Charge transfer with seven strictly correlated electrons on 9 sites of a triangular lattice

A finite lattice model has seven electrons, at most two per site. Along two unit vectors at 60°, the sites are A (1,0), B (2,0), C (0,1), D (1,1), E (2,1), F (0,2), G (1,2), H (2,2), J (1,3):

   A B
  C D E
   F G H
      J

The softened Coulomb pair energy 500/√(r² + 9) is rounded to w = 158, 144, 139, 125, 118 at squared distances r² = 1, 3, 4, 7, 9. A pair on one site has w = 167. For 0 ≤ x ≤ 1 the mean occupations are ρ = A 0.5, B 0.6, C x, D 1.7 − x, E 0.7, F 0.7, G 0.9, H 0.2 + x, J 1.7 − x. A plan is a mixture of configurations (lists of occupied sites) with these means, and V(x) is the least mean repulsion of any plan.

The pair energies are
    A   B   C   D   E   F   G   H   J
A 167 158 158 158 144 144 139 125 118
B     167 144 158 158 139 144 139 125
C         167 158 139 158 144 125 125
D             167 158 158 158 144 139
E                 167 144 158 158 144
F                     167 158 139 144
G                         167 158 158
H                             167 158
J                                 167

Lower bounds. For a potential u on the sites, let c be the least of repulsion minus summed u over the 2304 configurations. Averaging over a plan gives V(x) ≥ c + Σ u_i ρ_i(x), a line of slope u_C + u_H − u_D − u_J. Each u below is optimal at the stated x, and a configuration that attains c is in brackets.
1. At x = 0, u = (0, 23, 10, 84, 66, 57, 94, 36, 26) has c = 3049 − 310 = 2739 (ABDFGJJ) and Σuρ = 378.7 − 64x, so V ≥ 3117.7 − 64x.
2. At x = 1, u = (0, 20, 12, 77, 62, 49, 81, 29, 6) has c = 3026 − 227 = 2799 (AAEFGHJ) and Σuρ = 309.5 − 42x, so V ≥ 3108.5 − 42x.
3. Lines 1 and 2 cross at x ≈ 0.42, where u = (0, 21, 12, 82, 64, 54, 87, 31, 14) has c = 3061 − 289 = 2772 (ABDFGHJ) and Σuρ = 342.9 − 53x, so V ≥ 3114.9 − 53x.
4. Lines 1 and 3 cross at x ≈ 0.25, where u = (0, 23, 8, 82, 64, 50, 87, 31, 16) has c = 3061 − 289 = 2772 (ABDFGHJ) and Σuρ = 344.7 − 59x, so V ≥ 3116.7 − 59x.
5. Lines 2 and 3 cross at x ≈ 0.58, where u = (0, 22, 12, 79, 65, 51, 84, 32, 11) has c = 3061 − 279 = 2782 (ABDFGHJ) and Σuρ = 329.4 − 46x, so V ≥ 3111.4 − 46x.
6. Lines 2 and 5 cross at x ≈ 0.73, where u = (0, 21, 12, 78, 64, 50, 83, 32, 9) has c = 3026 − 238 = 2788 (AAEFGHJ) and Σuρ = 321.4 − 43x, so V ≥ 3109.4 − 43x.
7. Lines 5 and 6 cross at x ≈ 0.67, where u = (0, 21, 12, 78, 64, 50, 83, 32, 11) has c = 3026 − 240 = 2786 (AAEFGHJ) and Σuρ = 324.8 − 45x, so V ≥ 3110.8 − 45x.

Upper bounds. At both ends, and wherever the highest line changes, a plan attains it:
x = 0: 0.3 ADDEGJJ + 0.2 BDDEFJJ + 0.2 BDDFGHJ + 0.1 ADEFGGJ + 0.1 ADEFGJJ + 0.1 BBDFGJJ costs 0.3·3119 + 0.2·3105 + 0.2·3143 + 0.1·3160 + 0.1·3092 + 0.1·3072 = 3117.7.
Lines 1 and 4, x = 1/5 = 0.2: 0.2 ADDEFJJ + 0.2 BCDGGHJ + 0.2 BDDFGHJ + 0.1 ABEFGGJ + 0.1 ADDEGJJ + 0.1 ADEEFJJ + 0.1 BDDEFJJ costs 0.2·3082 + 0.2·3106 + 0.2·3143 + 0.1·3099 + 0.1·3119 + 0.1·3064 + 0.1·3105 = 3104.9.
Lines 4 and 3, x = 1.8/6 = 0.3: 0.2 ADDEFJJ + 0.2 ADEEFJJ + 0.2 BCDGGHJ + 0.2 BDDFGHJ + 0.1 ABEFGGJ + 0.1 BCDDGHJ costs 0.2·3082 + 0.2·3064 + 0.2·3106 + 0.2·3143 + 0.1·3099 + 0.1·3101 = 3099.
Lines 3 and 5, x = 3.5/7 = 0.5: 0.2 ADDEFHJ + 0.2 ADEEFJJ + 0.2 BCDFGHJ + 0.2 BCDGGHJ + 0.1 ABEFGGJ + 0.1 BCDDGHJ costs 0.2·3099 + 0.2·3064 + 0.2·3073 + 0.2·3106 + 0.1·3099 + 0.1·3101 = 3088.4.
Lines 5 and 7, x = 0.6: 0.3 ADDEFHJ + 0.2 BCDFGHJ + 0.2 BCDGGHJ + 0.1 ACEEGGJ + 0.1 ADEEFJJ + 0.1 BBCFGHJ costs 0.3·3099 + 0.2·3073 + 0.2·3106 + 0.1·3103 + 0.1·3064 + 0.1·3016 = 3083.8.
Lines 7 and 6, x = 1.4/2 = 0.7: 0.4 BCDDGHJ + 0.2 AEEFFHJ + 0.2 BCDFGHJ + 0.1 AAEFGHJ + 0.1 ACEEGGJ costs 0.4·3101 + 0.2·3057 + 0.2·3073 + 0.1·3026 + 0.1·3103 = 3079.3.
Lines 6 and 2, x = 0.9: 0.2 ADDEFHJ + 0.2 BCCEGHJ + 0.2 BCDFGHH + 0.2 BCDFGHJ + 0.1 AAEFGHJ + 0.1 ACEEGGJ costs 0.2·3099 + 0.2·3021 + 0.2·3096 + 0.2·3073 + 0.1·3026 + 0.1·3103 = 3070.7.
x = 1: 0.3 BCDFGHH + 0.2 BCCEGHJ + 0.1 AAEFGHJ + 0.1 ACDEGHJ + 0.1 ACEEFGJ + 0.1 ADDEFHJ + 0.1 BCDFGHJ costs 0.3·3096 + 0.2·3021 + 0.1·3026 + 0.1·3066 + 0.1·3071 + 0.1·3099 + 0.1·3073 = 3066.5.
Mixing neighbouring plans attains it in between, so V is exact throughout. Its greatest sag below its end-to-end chord is 3.7, and relative to that the largest gap was 49% with 2 lines, 15% with 3 or 4, 4.7% with 5 and 1.8% with 6.

At a kink two potentials are optimal, so their difference stops a combination of counts n from fluctuating:
x | slope | in every optimal plan
0.2 | −64 → −59 | 2n(AB) − 3n(H) − 5n(FG) − 8n(J) = −19
0.3 | −59 → −53 | 2n(CF) − n(BJ) = 0
0.5 | −53 → −46 | 4n(BEH) + 3n(AC) = 11
0.6 | −46 → −45 | n(ACHJ) = 3
0.7 | −45 → −43 | n(J) = 1
0.9 | −43 → −42 | n(AC) − n(EG) − 2n(HJ) = −4
For any bias b between −53 and −46, V(x) − bx is least at x = 0.5.